Rydberg blockade on a trivalent cage of 6 quadrilaterals and 3 hexagons, at detuning Δ = 0.5

Among 14 atoms, the blockaded pairs are the path 1–2–…–14, 1–8, 1–10, 2–7, 3–12, 4–13, 5–14, 6–9, 11–14. No such pair may be doubly excited. In units of half the Rabi frequency, H = −Σ σˣᵢ − Δk on the allowed configurations, where k counts excited atoms and Δ = 0.5. Bound the lowest energy E₀.

Bounds, including those on Hψ/ψ, ⟨k⟩ and the cliques' levels, are rounded outwards (lower ones down, upper ones up). Widths come from the printed bounds.

Keeping the blockade only inside the cliques {1,8}, {2,7}, {3,4}, {5,14}, {6,9}, {10,11}, {12,13} enlarges the space, which can only lower the energy. Each clique is then a superatom whose drive grows as √size, with lowest level −(0.5 + √(0.25 + 4×2))/2 > −1.687, so E₀ ≥ −7×1.687 = −11.809.

Off-diagonal elements are ≤ 0, so E₀ ≥ min Hψ/ψ for any ψ > 0 (Barta). The N(k) configurations with k excitations leave at most F(k) atoms free to be excited. Take ψ = 0.84ᵏ. Then Hψ/ψ (last column) is lowest for an excited set that leaves the most free:
k | N | such a set | its free atoms | F | −k/0.84 − 0.5k − 0.84F ≥
0 | 1 | {} | {1…14} | 14 | −11.76
1 | 14 | {1} | {3…7,9,11,12,13,14} | 10 | −10.1
2 | 70 | {1,7} | {3,4,5,9,11,12,13,14} | 8 | −10.11
3 | 154 | {1,7,9} | {3,4,5,11,12,13,14} | 7 | −10.96
4 | 153 | {1,3,7,9} | {5,11,13,14} | 4 | −10.13
5 | 68 | {1,3,5,7,9} | {11,13} | 2 | −10.14
6 | 15 | {1,3,5,7,9,11} | {13} | 1 | −10.99
7 | 2 | {1,3,5,7,9,11,13} | {} | 0 | −11.84
So this ψ gives E₀ ≥ −11.84. From above, ψ = 0.8ᵏ weights the rows by N×0.64ᵏ ≈ 1, 8.96, 28.7, 40.4, 25.7, 7.30, 1.03, 0.0880. The unrounded weights give ⟨k⟩ ≥ 2.948, so E₀ ≤ −(0.5 + 2/0.8)⟨k⟩ ≤ −8.84.

Now let ψ be any function of k. Barta gives E₀ ≥ −10.41 if every ratio r(k) = ψ(k+1)/ψ(k) has F(k)r(k) ≤ 10.41 − 0.5k − k/r(k−1). Rounding each down:
  r(0) = 10.41/14 → 0.743
  r(1) = (10.41 − 0.5 − 1/0.743)/10 → 0.856
  r(2) = (10.41 − 1 − 2/0.856)/8 → 0.884
  r(3) = (10.41 − 1.5 − 3/0.884)/7 → 0.788
  r(4) = (10.41 − 2 − 4/0.788)/4 → 0.833
  r(5) = (10.41 − 2.5 − 5/0.833)/2 → 0.953
  r(6) = (10.41 − 3 − 6/0.953)/1 → 1.114
and finally 10.41 − 3.5 − 7/1.114 ≈ 0.63 ≥ 0. This is a tridiagonal eigenproblem with squared off-diagonals (k+1)F(k) = 14, 20, 24, 28, 20, 12, 7. Rayleigh's upper bound replaces F(k) by its mean (k+1)N(k+1)/N(k), giving 14, 2²×70/14 ≈ 20.0, 3²×154/70 ≈ 19.8, 4²×153/154 ≈ 15.9, 5²×68/153 ≈ 11.1, 6²×15/68 ≈ 7.94, 7²×2/15 ≈ 6.53.

Barta's and Rayleigh's bounds, each optimized separately, with parameters counted after symmetry and widths relative to the 5.7211 that driving provably gains below −3.5:
  ψ(k), from the two tridiagonal eigenvalues (7 parameters): [−10.4036, −8.9243], 26%
  a factor per excited atom (3 parameters): [−11.8030, −8.8478], 52%
  × a function of k (9 parameters): [−10.4036, −8.9268], 26%
  × a factor per free atom (12 parameters): [−9.5406, −9.1459], 6.9%
  × second-neighbour pair factors (16 parameters): [−9.4461, −9.1598], 5.0%
  eigenvector (all 477 configurations): [−9.2212, −9.2211]

Elsewhere ψ(k) gives [−2.95, −2.91] at Δ = −4, [−8.74, −7.57] at Δ = 0, [−17.21, −16.40] at Δ = 2 and [−140.35, −140.32] at Δ = 20. For large Δ the ends approach −7Δ − 7/Δ and −7Δ − 6.53/Δ.